The Hartree–Fock weight in HBF⁺, from energy moments

HBF⁺ is linear, in the order H–B–F along z. It has B–H = 1.19 Å and B–F = 1.22 Å. Ĥ is the Coulomb Hamiltonian of 10 electrons (4 more are frozen) in 9 orbitals: 3σ² 4σ² 1π⁴ 5σ² of Hartree–Fock (RHF) in cc-pVDZ, and the 4 virtual combinations closest to the STO-3G space. Its rounded integrals define a finite-basis problem, not the continuum one. Energies are in mEh, with totals counted from E(RHF) = −124.406 Eh. The Fock levels are 3σ −2032 (81% on F), 4σ −1168 (88% on F), 1π −1057 (89% on F), 5σ −974 (56% on B), 2π −125 (89% on B), 6σ 59 (55% on B) and 7σ 611 (58% on B). Percentages are uncertified weights of orbitals on atoms and, below, of vectors in excitations i → a of the RHF determinant (only the largest are listed).

ψ is the lowest of 1436 ¹A₁ states (in C₂v), with energy E₀. Bound w = |⟨Φ|ψ⟩|², for the RHF determinant Φ, from its Lanczos coefficients a_k (diagonal) and b_k, which encode its energy moments, and a sharp floor under the second level. Bounds are rounded outwards. Widths are taken from the printed bounds; other table entries, intermediate steps and diagnostics use unrounded values.

As exceptions, (V/D)², the share of the variance and the share of the slack come from the printed numbers.

The second ¹A₁ level (91% 1π → 2π), rounded down, is β = 392. A verified Cholesky factorization of Ĥ − β plus a rank-one term proves that only ψ lies below it (this step needs the whole matrix, and is not timed below). So w is Φ's whole weight below 392. These are the heaviest excitations in ψ, each with the norm V and mean energy D of its part of ĤΦ, and the first-order weight (V/D)² (all uncertified):
excitation | coupling V | energy D | (V/D)² | weight in ψ
1π² → 2π² | 162 | 1807 | 0.0080 | 0.010
1π → 2π | 0 | – | 0 | 0.0054
5σ² → 6σ² | 97 | 1381 | 0.0049 | 0.0052
4σ 1π → 2π 6σ | 120 | 2024 | 0.0035 | 0.0044
4σ 1π → 2π 7σ | 123 | 2465 | 0.0025 | 0.0027

Their V² make up 45% of the variance, b₁² = 382.04². With a₁ = 0, Cantelli's inequality gives w ≥ 392²/(392² + 382.04²) ≈ 0.512. Next, a₂ = 2496.25, so the Ritz values are 1248.125 ∓ √(1248.125² + 382.04²) = −57.16 and 2553.41. As E₀ is below the first, averaging (Ĥ − 2553.41)² in Φ gives w ≤ (382.04² + 2553.41²)/2610.57² ≈ 0.979 (Gauss). For the other side, the pivots of the Lanczos matrix minus β start from d₁ = −392, with d₂ = 2496.25 − 392 + 382.04²/392 = 2476.6. Closing the chain with a* = β + b₂²/d₂ = 392 + 1249.03²/2476.6 = 1021.9 makes β an eigenvalue, with the levels −117.3, 392 and 3243.5 (Gauss–Radau) and the lowest eigenvector (1, −0.3071, 0.3367). No spectrum with these moments has less weight below β (Chebyshev–Markov–Stieltjes), so w ≥ 1/(1 + 0.3071² + 0.3367²) ≈ 0.828.

Repeating this for 10 steps (18 ms to find a_k and b_k), the lowest levels also enclose E₀ (Lehmann, Ritz). The last column uses the uncertified w = 0.95469:
k | a_k | b_k | d_k | a* | E₀ ≥ | E₀ ≤ | w ≥ | w ≤ | width/(1 − w)
1 | 0 | 382 | −392 | 20 | −372.4 | 0 | 0.512 | 1 | 11
2 | 2496 | 1249 | 2477 | 1022 | −117.4 | −57.1 | 0.828 | 0.979 | 3.3
3 | 4128 | 2238 | 3106 | 2005 | −84.8 | −66.6 | 0.909 | 0.968 | 1.3
4 | 5684 | 2917 | 3680 | 2704 | −76.5 | −69.6 | 0.936 | 0.963 | 0.60
5 | 6535 | 3399 | 3830 | 3408 | −73.9 | −70.8 | 0.946 | 0.960 | 0.31
6 | 7278 | 3876 | 3870 | 4273 | −73.1 | −71.4 | 0.9502 | 0.9580 | 0.17
7 | 9013 | 4758 | 4740 | 5169 | −72.63 | −71.79 | 0.9521 | 0.9568 | 0.10
8 | 10036 | 5305 | 4867 | 6173 | −72.47 | −71.99 | 0.9529 | 0.9560 | 0.068
9 | 12822 | 6015 | 6649 | 5834 | −72.36 | −72.09 | 0.9536 | 0.9555 | 0.042
10 | 11395 | 4495 | 5560 | 4026 | −72.29 | −72.15 | 0.95407 | 0.95506 | 0.022

At k = 3, 77% of the slack is in the lower bound, whose spectrum puts 0.071 at 392. The true second level has no weight, and the heaviest excited levels have 0.0090 at 506 (73% 1π → 2π), 0.0046 at 756 (57% 4σ → 6σ) and 0.0065 at 1337 (49% 5σ² → 6σ²), uncertified. Lowering β to 160 or 21 would leave w ≥ 0.787 or 0.392. Knowing E₀ = −72.20 would give Eckart's w ≥ 392/464.20 ≈ 0.844, and Gordon's w ≤ 1/(1 + (72.20/382.04)²) ≈ 0.966, and then [0.935, 0.960] at k = 2, [0.9489, 0.9569] at k = 3 and [0.9524, 0.9558] at k = 4.

Varying B–H, with new orbitals each time:
B–H | b₁ | a₂ | b₂ | β | w ≥ (Cantelli) | w at k = 2 | w later | heaviest excitation
1.00 Å | 384 | 2601 | 1236 | 393 | 0.511 | [0.838, 0.980] | [0.9558, 0.9606] at k = 7 | 1.1% 1π² → 2π²
1.19 Å | 382 | 2496 | 1249 | 392 | 0.512 | [0.828, 0.979] | [0.9521, 0.9568] at k = 7 | 1.0% 1π² → 2π²
1.40 Å | 381 | 2413 | 1283 | 387 | 0.508 | [0.812, 0.977] | [0.9458, 0.9491] at k = 8 | 1.2% 5σ² → 6σ²
1.60 Å | 379 | 2360 | 1316 | 380 | 0.500 | [0.798, 0.977] | [0.9354, 0.9395] at k = 8 | 2.1% 5σ² → 6σ²
1.90 Å | 378 | 2317 | 1351 | 273 | 0.343 | [0.696, 0.976] | [0.9136, 0.9182] at k = 10 | 3.9% 5σ² → 6σ²